2 + 7 unequal charges on the sphere S² with the Riesz repulsion 1/r²

9 classical particles lie on the unit sphere in ℝ³: 2 of kind A with charge q = 1 and 7 of kind B with charge q = 6. A pair at chord distance r has the energy qq′ times 1/r². Enclose the lowest total energy E₀.

Bounds are rounded outwards (lower ones down, upper ones up). Unless stated otherwise, gaps come from the printed bounds.

With t = x·y = 1 − r²/2, two unit charges have f(t) = 1/(2 − 2t). The zonal polynomials of S² are P₁ = t, P₂ = (3t² − 1)/2, P₃ = (5t³ − 3t)/2, P₄ = (35t⁴ − 30t² + 3)/8, … By the addition theorem, Σ_ij z_i z_j P_k(t_ij) ≥ 0 for any weights z.

First take z = q. Then any h = Σ c_k P_k ≤ f with c₁, c₂, … ≥ 0 gives E₀ ≥ [1936c₀ − 254h(1)]/2, as Σq = 44 and Σq² = 254. That is the Delsarte–Yudin problem for M = 968/127 ≈ 7.622 equal particles. If their low multipoles vanished, a particle's partners would have Σ t^j = M⟨t^j⟩ − 1, with the uniform average ⟨t^j⟩, that is −1, 1.5407, −1, 0.5244, … The best h of degree m touches f at the nodes t of their Gauss or Radau rule, with weights w, and proves 127 Σ w f. The table uses the unrounded t and w.
m | t (w) | f(t) | lower bound
1 | −0.151 (6.62) | 0.4344 | 365.3
2 | −1 (1.49), 0.096 (5.13) | 0.2500, 0.5532 | 407.7
3 | −0.751 (2.44), 0.199 (4.18) | 0.2856, 0.6240 | 419.97

A single h touches f at the same t for all pairs, whatever their charges. Instead give pairs of the kinds a and b their own h_ab = c_ab + Σ G_k[a, b] P_k ≤ f. If the matrices G_k are positive semidefinite, each multipole term T_k = ½ Σ_ij q_i q_j G_k[a_i, a_j] P_k(t_ij) is nonnegative, and E is a constant plus Σ_pairs qq′(f − h_ab) + Σ T_k. A certificate of degree 3, checked in interval arithmetic, is
h_AA = 0.7029 + 1.262 P₁ + 1.057 P₂ + 0.876 P₃
h_AB = 0.7374 + 0.916 P₁ + 0.594 P₂ + 0.28 P₃
h_BB = 0.6635 + 0.666 P₁ + 0.334 P₂ + 0.09 P₃
The G_k pass an exact positivity test, with determinants 0.0014, 0.00020, 0.00044. The constant is qq′c_ab for each pair, less ½q² Σ_k G_k[a, a] for each particle:
E₀ ≥ 1 × 0.7029 + 84 × 0.7374 + 756 × 0.6635 − 1 × 3.195 − 126 × 1.09 = 423.7155.

Semidefinite programs give the best certificates. The middle columns are the dual optimum's nearest shell with at least 0.05 partners, as t (partners), and are uncertified.
degree | A around A | A around B | B around B | lower bound | seconds
1 | 0.084 (1) | −0.033 (2) | −0.164 (6) | 365.8 | 0.07
2 | 0.442 (0.86) | 0.281 (1.5) | 0.073 (4.68) | 409.2 | 0.1
3 | 0.693 (1) | 0.476 (1.02) | 0.16 (3.94) | 423.89 | 0.1
4 | −0.299 (0.99) | 0.486 (1.09) | 0.158 (3.92) | 424.03 | 0.2
7 | −0.388 (1) | 0.48 (1.1) | 0.175 (3.73) | 424.71 | 0.3
14 | −0.402 (1) | 0.482 (1.1) | 0.175 (3.73) | 424.74 | 0.7

The best of 800 numerical descents (point group C2v) has its nearest pairs in these ranges (up to four in a row).
pairs | t (partners) | energy of all such pairs
A around A | −0.38 (1) | 0.362
A around B | 0.47 to 0.44 (1.14), −0.56 (0.29), −0.71 (0.57) | 55.034
B around B | 0.26 to 0.22 (2.57), 0.11 (0.57), −0.01 (0.57), −0.58 (1.14) | 370.712
So 424.74 ≤ E₀ ≤ 426.11. Relative to the upper bound, the gap is 1.4% with a single h of degree 3, and with matrices 14% at degree 1, 4.0% at 2, 0.52% at 3, 0.49% at 4, 0.33% at 7 and 0.32% at 14.

From unrounded values, the last gap comes from f − h on BB pairs (30%), T₃ (21%), T₆ (16%), T₂ (13%) and other terms, each no larger (20% in all). In the degree-14 certificate, the top eigenvectors of G₁, G₂, …, times the charges, weight a B 4.21, 3.41, 1.74, 0.4 times as much as an A, against the charge ratio 6.